The order of the low levels of two electrons on six charges 5/4 (centred trigonal bipyramid, R = 1.5 bohr)

Two electrons move in the continuum around fixed point charges: X(2) and X(3) are the poles of a trigonal bipyramid and X(4), X(5) and X(6) its equator, all at a distance R from X(1) at its centre, where R = 1.5. In atomic units Ĥ = h₁ + h₂ + 1/r₁₂, with h = −∇²/2 − (5/4)/r_X(1) − (5/4)/r_X(2) − (5/4)/r_X(3) − (5/4)/r_X(4) − (5/4)/r_X(5) − (5/4)/r_X(6). Energies omit the Coulomb energy among the centres, 5·(25/16)/1.5 + 6·(25/16)/2.1213 + 3·(25/16)/2.5981 + (25/16)/3 ≈ 11.953. The point group is D3h, with X(1) at (0, 0, 0), X(2) at (0, 0, 1.50) and X(4) at (1.50, 0, 0) and the others placed by symmetry. Levels are numbered 1¹A₁′, 2¹A₁′, … in each sector. How much of their order can be proved?

Bounds are rounded outwards (lower ones down, upper ones up). Gaps come from the printed numbers.

The states of h below −1.37 are counted by the eigenvalues above 1 of its Birman–Schwinger kernel. Expanding that in 1224 Sturmians, with a bound on the rest, shows that eigenvalue number 27 is at most 0.957, so there are only 26: 6×a₁′ + 3×a₂″ + 5×e′ + 3×e″ + a₂′. Gaussian orbitals |i⟩ approximate those, and a₂″ + e′ + e″ more allow for correlation. Bounds on their residuals prove h ≥ Σ eᵢ|i⟩⟨i| − 1.37(1 − P), where P projects on all 31. These are the main ones used below, with their radius about the centre of charge, their mean inverse distance from each kind of centre (which shows where they sit) and their e:

orbital | √⟨r²⟩ | ⟨1/r_X(1)⟩ | ⟨1/r_X(2)⟩ | ⟨1/r_X(4)⟩ | e
1a₁′ | 1.07 | 1.44 | 0.68 | 0.67 | −4.870
1a₂″ | 1.58 | 0.75 | 0.93 | 0.51 | −3.730
1e′ | 1.60 | 0.75 | 0.51 | 0.77 | −3.625
2a₁′ | 1.82 | 0.69 | 0.94 | 0.52 | −3.063
3a₁′ | 1.9 | 0.98 | 0.49 | 0.67 | −2.950
2e′ | 2.0 | 0.59 | 0.46 | 0.58 | −2.491
1e″ | 2.1 | 0.55 | 0.52 | 0.48 | −2.381

Without repulsion a configuration has its bare energy, the sum of its e. A state with an electron outside P is only known to lie above −4.870 − 1.37 = −6.240, a ceiling on every bound from these orbitals. Bazley's projection restores part of the repulsion: by Cauchy–Schwarz, 1/r₁₂ is at least the operator that is (Q r₁₂ Q)⁻¹ on a set Q of configurations and 0 elsewhere, so that replacement lowers every level. Here Q holds all 961 products, and the true Ĥ in the same space gives upper bounds (45 s). Each gap is relative to the level's distance below the one-electron ion at −4.868.

level | leading configuration (uncertified) | its bare energy | lower | upper | gap
1¹A₁′ | (1a₁′)² 96% | −4.870 − 4.870 = −9.740 | −8.931 | −8.875 | 1.4%
1³A₂″ | 1a₁′ 1a₂″ 99% | −4.870 − 3.730 = −8.600 | −8.063 | −8.046 | 0.53%
1³E′ | 1a₁′ 1e′ 99% | −4.870 − 3.625 = −8.495 | −7.956 | −7.935 | 0.68%
1¹A₂″ | 1a₁′ 1a₂″ 97% | −4.870 − 3.730 = −8.600 | −7.890 | −7.838 | 1.8%
1¹E′ | 1a₁′ 1e′ 96% | −4.870 − 3.625 = −8.495 | −7.814 | −7.759 | 1.9%
1³A₁′ | 1a₁′ 2a₁′ 99% | −4.870 − 3.063 = −7.933 | −7.408 | −7.381 | 1.1%
2¹A₁′ | 1a₁′ 2a₁′ 81% | −4.870 − 3.063 = −7.933 | −7.395 | −7.363 | 1.3%
2³A₁′ | 1a₁′ 3a₁′ 98% | −4.870 − 2.950 = −7.820 | −7.309 | −7.275 | 1.4%
3¹A₁′ | 1a₁′ 3a₁′ 82% | −4.870 − 2.950 = −7.820 | −7.189 | −7.068 | 5.5%
1¹E″ | 1a₂″ 1e′ 68% | −3.730 − 3.625 = −7.355 | −6.890 | −6.879 | 0.55%
2¹E′ | 1a₁′ 2e′ 77% | −4.870 − 2.491 = −7.361 | −6.876 | −6.854 | 1.1%
2³E′ | 1a₁′ 2e′ 98% | −4.870 − 2.491 = −7.361 | −6.869 | −6.845 | 1.2%
1³E″ | 1a₂″ 1e′ 98% | −3.730 − 3.625 = −7.355 | −6.857 | −6.840 | 0.86%
4¹A₁′ | (1a₂″)² 85% | −3.730 − 3.730 = −7.460 | −6.824 | −6.757 | 3.5%
1³A₂′ | (1e′)² 99% | −3.625 − 3.625 = −7.250 | −6.788 | −6.772 | 0.84%
2³E″ | 1a₁′ 1e″ 97% | −4.870 − 2.381 = −7.251 | −6.777 | −6.759 | 0.95%
2¹E″ | 1a₁′ 1e″ 65% | −4.870 − 2.381 = −7.251 | −6.700 | −6.666 | 1.9%
3¹E′ | (1e′)² 72% | −3.625 − 3.625 = −7.250 | −6.668 | −6.619 | 2.8%
5¹A₁′ | (1e′)² 86% | −3.625 − 3.625 = −7.250 | −6.580 | −6.512 | 4.1%

The same calculation puts every other level at −6.492 or above, so exactly 6·1 + 5·2 + 4·3 + 4·6 = 52 states lie lower, counting each level's spin and spatial degeneracy. The proved order is 1¹A₁′ < 1³A₂″ < 1³E′ < 1¹A₂″ < 1¹E′ < {1³A₁′, 2¹A₁′} < 2³A₁′ < 3¹A₁′ < 1¹E″ < {2¹E′, 2³E′, 1³E″} < {4¹A₁′, 1³A₂′, 2³E″} < {2¹E″, 3¹E′} < 5¹A₁′, with overlapping enclosures in braces. Repulsion puts 1³E″ below 4¹A₁′, although 1a₂″ 1e′ starts 0.105 above (1a₂″)².

Separate Temple–Lehmann bounds with correlated Gaussians narrow 1¹A₁′ to [−8.884399, −8.883687], 1³A₂″ to [−8.048790, −8.048238], 1³E′ to [−7.93943, −7.93818], 1³A₁′ to [−7.3872, −7.3857] and 2³A₁′ to [−7.2825, −7.2812].

Where one configuration makes up at least half of both a triplet and a singlet of the same symmetry, the best of these enclosures test Hund's rule. The means are those of the pure configuration in each spin:

configuration | levels | ⟨r₁₂⟩ | ⟨1/r₁₂⟩ | singlet − triplet | lower level
1a₁′ 1a₂″ | 1³A₂″, 1¹A₂″ | 2.01, 1.55 | 0.570, 0.821 | [0.158238, 0.210790] | triplet
1a₁′ 1e′ | 1³E′, 1¹E′ | 1.99, 1.60 | 0.574, 0.796 | [0.12418, 0.18043] | triplet
1a₁′ 2a₁′ | 1³A₁′, 2¹A₁′ | 2.01, 1.95 | 0.563, 0.679 | [−0.0093, 0.0242] | undecided
1a₁′ 3a₁′ | 2³A₁′, 3¹A₁′ | 2.05, 1.93 | 0.557, 0.784 | [0.0922, 0.2145] | triplet
1a₁′ 2e′ | 2³E′, 2¹E′ | 2.16, 2.11 | 0.533, 0.595 | [−0.031, 0.015] | undecided
1a₂″ 1e′ | 1³E″, 1¹E″ | 2.14, 2.12 | 0.527, 0.568 | [−0.050, −0.022] | singlet
1a₁′ 1e″ | 2³E″, 2¹E″ | 2.25, 2.23 | 0.510, 0.556 | [0.059, 0.111] | triplet